Casimir bounds for Mn₈Ni₂ as a polyhedron of 10 triangles, 1 quadrilateral and 1 hexagon

Sites 1, 2, 3, 5…9 are Mn²⁺ (s = 5/2); sites 4, 10 are Ni²⁺ (s = 1). H = Σ J Sᵢ·Sⱼ over 20 bonds (model values, cm⁻¹):
J = 8 on 1–4, 2–4, 3–4, 3–10, 4–5, 4–6, 6–10, 7–10, 8–10, 9–10
J = 2 on 1–2, 1–5, 2–3, 2–9, 3–9, 5–6, 5–7, 6–7, 7–8, 8–9
Bound E₀, the lowest of its 1.5×10⁷ energies, by splitting H into solvable pieces.

Bounds are rounded outwards (lower ones down, upper ones up). Gaps, the slack and its shares come from the printed numbers.

If H is a sum of pieces, E₀ is at least the sum of their lowest eigenvalues. S(A) sums the spins on the sites A, so S(A)² = Σ s(s+1) + 2Σ Sᵢ·Sⱼ. Two such spins of sizes a and b, coupled to c (written a ⊗ b → c), have S(A)·S(B) = [c(c+1) − a(a+1) − b(b+1)]/2. Images are under the 4 symmetries generated by (2 5)(3 6)(7 9) and (1 8)(2 7)(3 6)(4 10)(5 9).

Minimizing each bond, E₀ ≥ −10×2×(5/2)×(5/2 + 1) − 10×8×1×(5/2 + 1) = −455. That would need S₂·S(1,3,4,9) = −3×8.75 − 3.5 = −29.75, below its minimum −23.75.

A star is a site with some of its neighbours. A linear program shares the couplings among stars:
  7 S₄·S(1,2,3,5,6) ≥ −7×1×(25/2 + 1) = −94.5; likewise S₁₀·S(3,6,7,8,9)
  S₂·S(1,3,4,9) ≥ −(5/2)×(17/2 + 1) = −23.75; likewise S₅·S(1,4,6,7), S₇·S(5,6,8,10) and S₉·S(2,3,8,10)
  S₃·S(2,4,9,10) ≥ −(5/2)×(7 + 1) = −20; likewise S₆·S(4,5,7,10)
  S₁·S(2,4,5) ≥ −(5/2)×(6 + 1) = −17.5; likewise S₈·S(7,9,10)
Pairs in several pieces get their full J: 2×1 = 2 on 1–2, 2–3, 2–9; 7 + 1 = 8 on 1–4, 2–4, 3–4 (and pairs equivalent by symmetry). So E₀ ≥ −2×94.5 − 4×23.75 − 2×20 − 2×17.5 = −359. No weights do better: ⟨Sᵢ·Sⱼ⟩ = −7 on 1–2, 1–5, 7–8, 8–9; −3.5 on 1–4, 8–10; −7.5 on 2–3, 3–9, 5–6, 6–7; −2.5 on 2–4, 3–4, 3–10, 4–5, 4–6, 6–10, 7–10, 9–10; −6.75 on 2–9, 5–7 obeys all such inequalities at this energy. But it makes S(2,3,9)² = 26.25 + 2×(−2×7.5 − 6.75) = −17.25, below its minimum 0.75.

Adding triangles:
  4 S₄·S(1,2,3,5,6) ≥ −4×1×(25/2 + 1) = −54; likewise S₁₀·S(3,6,7,8,9)
  2 S₄·S(2,3,6) ≥ −2×1×(15/2 + 1) = −17; likewise S₄·S(3,5,6), S₁₀·S(3,6,7) and S₁₀·S(3,6,9)
  S(1,2,4)² ≥ 0; likewise S(1,4,5)², S(7,8,10)² and S(8,9,10)²
  S(2,3,9)² ≥ (1/2)×(3/2) = 0.75; likewise S(5,6,7)²
Pairs in several pieces get their full J: 4 + 2×2 = 8 on 1–4, 2–4, 3–4 (and pairs equivalent by symmetry). Subtract the squares' s(s+1) terms, 4×2 + 14×8.75 = 130.5. So E₀ ≥ −2×54 − 4×17 + 2×0.75 − 130.5 = −305. Bicliques such as S(1,3)·S(2,4) gain nothing.

S(A)², S(B)² and S(A)·S(B) commute, so mixed pieces are solvable too, bonded or not:
  −0.8 S₃·S(1,5,6,7,8) + 0.15 S(1,5,6,7,8)² is least at 5/2 ⊗ 13/2 → 9: −0.8×16.25 + 0.15×48.75 = −5.6875 [2 images]
  8 S₄·S(1,2,3,5,6) + 0.55 S(1,2,3,5,6)² is least at 1 ⊗ 13/2 → 11/2: 8×(−7.5) + 0.55×48.75 = −33.1875 [2 images]
  −0.3 S₁·S(3,7,8,9) + 0.075 S(3,7,8,9)² is least at 5/2 ⊗ 5 → 15/2: −0.3×12.5 + 0.075×30 = −1.5 [4 images]
  −0.45 S₃·S(1,5,7,8) + 0.15 S(1,5,7,8)² is least at 5/2 ⊗ 3 → 11/2: −0.45×7.5 + 0.15×12 = −1.575 [2 images]
  0.45 S₃·S(2,9) + 0.7 S(2,9)² is least at 5/2 ⊗ 1 → 3/2: 0.45×(−3.5) + 0.7×2 = −0.175 [2 images]
  −1.4 S₂·S₅ ≥ −1.4×(5/2)×(5/2) = −8.75; likewise S₇·S₉
  −0.6 S₃·S₆ ≥ −0.6×(5/2)×(5/2) = −3.75
Pairs in several pieces get their full J: 1.1 + 2×0.3 + 2×0.15 = 2 on 1–2; 1.1 + 0.3 + 0.15 − 0.3 − 0.45 − 0.8 = 0 on 1–3; 2×0.3 − 2×0.3 = 0 on 1–7; 4×0.3 − 4×0.3 = 0 on 1–8; 1.1 + 0.45 + 0.3 + 0.15 = 2 on 2–3; 1.1 + 2×0.15 − 1.4 = 0 on 2–5; 1.1 + 0.15 − 0.45 − 0.8 = 0 on 2–6; 1.4 + 2×0.3 = 2 on 2–9; 2×1.1 − 0.6 − 2×0.8 = 0 on 3–6 (and pairs equivalent by symmetry). Subtract the squares' s(s+1) terms, 12.2×8.75 = 106.75. So E₀ ≥ −2×5.6875 − 2×33.1875 − 4×1.5 − 2×1.575 − 2×0.175 − 2×8.75 − 3.75 − 106.75 = −215.25.

Any state's mean energy bounds E₀ from above. A collinear state with 2, 3, 5, 6, 8 down frustrates 1–4, 2–3, 5–6, 7–10, 9–10 and gives −7×20 − 8×12.5 + 2×12.5 + 3×20 = −155. In a coupled state Sᵢ acts as gᵢS(A) (projection theorem), with g = 1 at first. Joining A to B adds the energy K times the product S(A)·S(B), where K = Σ J gᵢgⱼ over the bonds between them:
  Align S(1,7,9) to 15/2: g = 1/3.
  Align S(2,5) to 5: g = 1/2.
  Align S(3,6) to 5: g = 1/2.
  S(3,6) with S₄, 5 ⊗ 1 → 4: product (20 − 30 − 2)/2 = −6, K = 2×8×(1/2) = 8, energy −48; g scales by (30 − 6)/20 = 6/5 and −1/5.
  S(1,7,9) with S(2,5), 15/2 ⊗ 5 → 5/2: product (8.75 − 63.75 − 30)/2 = −42.5, K = 4×2×(1/3)×(1/2) = 4/3, energy −170/3; g scales by (63.75 − 42.5)/8.75 = 17/7 and −10/7.
  S(1,2,5,7,9) with S₈, 5/2 ⊗ 5/2 → 2: product (6 − 8.75 − 8.75)/2 = −5.75, K = 2×2×(17/21) = 68/21, energy −391/21; g scales by 1/2 and 1/2.
  S(1,2,5,7,8,9) with S(3,4,6), 2 ⊗ 4 → 6: product (42 − 6 − 20)/2 = 8, K = 8×(−1/5)×(17/42) + 2×2×(−5/14)×(3/5) + 2×8×(−5/14)×(−1/5) + 2×2×(17/42)×(3/5) = 64/105, energy 512/105; g scales by (6 + 8)/42 = 1/3 and 2/3.
  S(1…9) with S₁₀, 6 ⊗ 1 → 5: product (30 − 42 − 2)/2 = −7, K = 2×8×(2/5) + 2×8×(17/126) + 8×(1/6) = 3116/315, energy −3116/45.
So E₀ ≤ −48 − 170/3 − 391/21 + 512/105 − 3116/45 < −187.65, with S = 5.

method | certified E₀ | relative gap to −207.30
20 bonds | ≥ −455.00 | 119%
+ 126 stars | ≥ −359.00 | 73%
+ 10 triangles | ≥ −305.00 | 47%
+ 11 bicliques | ≥ −305.00 | 47%
15 pieces as above | ≥ −215.25 | 3.8%
best mixed pieces found (0.6 s) | ≥ −214.46 | 3.5%
SDP, ⟨O†O⟩ ≥ 0 for O linear in the spins (16 moments, <0.1 s) | ≥ −286.87 | 38%
SDP, O quadratic (308 moments, 0.3 s) | ≥ −210.42 | 1.5%
collinear | ≤ −155.00 | 25%
coupled | ≤ −187.65 | 9.5%
matrix-product state (80 multiplets kept, S = 6, 3 s) | ≤ −207.30 | 0

Uncertified ⟨Sᵢ·Sⱼ⟩, averaged over images, in the matrix-product state (coupled state in brackets): −5.04 (−5.87) on 1–2, −1.13 (−0.91) on 1–4, −0.88 (0.11) on 2–3, −1.04 (−0.19) on 2–4, −7.12 (−7.08) on 2–9, −2.50 (−2.90) on 3–4. The last split's slack, −207.3 + 215.25 = 7.95, divides among its pieces by how far their means in that state (from unrounded correlations) exceed their minima:
piece | mean | minimum | share with images
0.45 S₃·S(2,9) + 0.7 S(2,9)² | 1.49 | −0.175 | 42%
8 S₄·S(1,2,3,5,6) + 0.55 S(1,2,3,5,6)² | −32.30 | −33.1875 | 22%
−0.3 S₁·S(3,7,8,9) + 0.075 S(3,7,8,9)² | −1.275 | −1.5 | 11%
−1.4 S₂·S₅ | −8.36 | −8.75 | 10%
−0.45 S₃·S(1,5,7,8) + 0.15 S(1,5,7,8)² | −1.27 | −1.575 | 8%
−0.8 S₃·S(1,5,6,7,8) + 0.15 S(1,5,6,7,8)² | −5.43 | −5.6875 | 6%
−0.6 S₃·S₆ | −3.700 | −3.75 | 1%